Ground-state bootstrap of two coupled Kerr oscillators

Bosonic modes a and b have, with no cut-off on the number of quanta,
  H = a†²a² + a†a + 0.5b†²b² − b†b − (a†b† + ab) − 0.5(a†²b² + b†²a²).
Bound its lowest eigenvalue E₀ on both sides.

Bounds, including derived ones, are rounded outwards (lower ones down, upper ones up). Widths and growth factors come from the printed numbers, and keep two significant digits.

H conserves a†a − b†b modulo 4. Means are taken in a ground state, averaged over all phase rotations that fix H and complex conjugation, so they are real. The equations of motion are
  [a, H] = 2a†a² − a†b² + a − b†
  [b, H] = −b†a² + b†b² − a† − b
Stationarity, ⟨[O, H]⟩ = 0, gives
  O = ab: −⟨b†a³⟩ + 2⟨a†a²b⟩ + ⟨b†ab²⟩ − ⟨b†³a⟩ − ⟨a†a⟩ − ⟨b†b⟩ − 1 = 0
  O = b†²a²: 4⟨a†b†²a³⟩ + 2⟨a†²b†a²b⟩ − 2⟨b†³a²b⟩ − 2⟨a†b†²ab²⟩ + ⟨a†²a²⟩ + 2⟨b†a³⟩ + 5⟨b†²a²⟩ − 2⟨b†³a⟩ − ⟨b†²b²⟩ = 0
No operator lowers the ground energy, so ⟨O†[H, O]⟩ ≥ 0:
  O = a: −2⟨a†²a²⟩ + ⟨b†²a²⟩ − ⟨a†a⟩ + ⟨ab⟩ ≥ 0
  O = a†: 2⟨a†²a²⟩ − ⟨b†²a²⟩ + 5⟨a†a⟩ − ⟨ab⟩ + 1 ≥ 0
  O = b: ⟨b†²a²⟩ − ⟨b†²b²⟩ + ⟨ab⟩ + ⟨b†b⟩ ≥ 0
  O = b†: −⟨b†²a²⟩ + ⟨b†²b²⟩ − ⟨ab⟩ + ⟨b†b⟩ − 1 ≥ 0
  O = a†a: 2⟨b†²a²⟩ + ⟨ab⟩ ≥ 0
  O = a†b: ⟨a†b†²a³⟩ + 2⟨a†²b†a²b⟩ − ⟨b†³a²b⟩ − ⟨a†b†²ab²⟩ + ⟨a†a²b⟩ + ⟨b†²a²⟩ + 6⟨a†b†ab⟩ − ⟨b†ab²⟩ − ⟨b†²b²⟩ + 2⟨ab⟩ + 2⟨b†b⟩ ≥ 0

For a short certificate, H equals −5 + Σ v†Gv, where the positive pivots of G's Gaussian elimination show that it is a sum of squares:
  v = (ab, b†b, a†a, 1), G = [0.316, 0, 0, −1; 0, 0.216, −0.158, −0.608; 0, −0.158, 0.118, 0.441; −1, −0.608, 0.441, 5], pivots ≈ 0.32, 0.22, 0.0024, 0.12
    v†Gv = 0.118a†²a² + 0.216b†²b² + a†a − (a†b† + ab) − b†b + 5
  v = (b², a²), G = [0.284, −0.5; −0.5, 0.882], pivots ≈ 0.28, 0.0017
    v†Gv = 0.882a†²a² − 0.5(a†²b² + b†²a²) + 0.284b†²b²
So E₀ ≥ −5.

By themselves, squares O†O with O above degree 2 add nothing, since their leading terms can't cancel. They count in the rows that impose both ⟨O†O⟩ ≥ 0 and ⟨O†[H, O]⟩ ≥ 0. The table has the least and greatest ⟨H⟩ that the constraints allow, for all O up to a degree, from exactly checked semidefinite duals. The width between them is relative to 0.227, the best upper bound's gain over the best coherent state, whose energy is about −3.701.

constraints | free moments | lower | upper | width | seconds
squares only | 14 | −4.831 | none | — | 0.05
both, degree 2 | 22 | −4.831 | −1.055 | 17 | 0.1
both, degree 3 | 47 | −4.162 | −2.847 | 5.8 | 0.3
both, degree 4 | 80 | −3.9313 | −3.796 | 0.60 | 1
both, degree 5 | 130 | −3.9279451 | −3.862 | 0.29 | 9
both, degree 6 | 190 | −3.927943249 | −3.92716 | 0.0035 | 62

A trial state with 30 oscillator states a mode gives E₀ ≤ −3.927943248. With constraints left out at degree 4, each bound's distance from the opposite end of the best interval, [−3.927943249, −3.927943248], grows by the factor in brackets:

restriction | lower | upper
O above degree 2 only annihilates | −4.451 (×160) | −2.188 (×13)
O above degree 2 has at most one creation operator | −3.968 (×12) | −3.593 (×2.5)
no O above degree 2 mixes modes | −4.762 (×250) | −1.234 (×20)
⟨O†[H, O]⟩ ≥ 0 only to degree 3, stationarity kept | −3.9317 (×1.1) | −3.795 (×1.0)
⟨O†O⟩ only to degree 3 | −4.019 (×27) | −3.567 (×2.7)

With ⟨H⟩ at most the trial state's energy, the constraints bound other means, beside uncertified values.

mean of | certified at degree 4 | an optimum with squares only
a†a | [1.892, 1.914] | 2.02
b†b | [3.685, 3.785] | 4.13
a†²a² | [3.683, 3.773] | 4.50
a†b† + ab | [5.442, 5.493] | 6.44
a†b†ab | [7.44, 7.58] | 10.37

The best coherent state, rounded to a = 1.4 and b = 2, gives E₀ ≤ −3.638. The ratio ⟨a†²a²⟩/⟨a†a⟩² is in [1.005, 1.055], so the quanta are bunched. The covariance of a†a and b†b is positive, in [0.19, 0.61].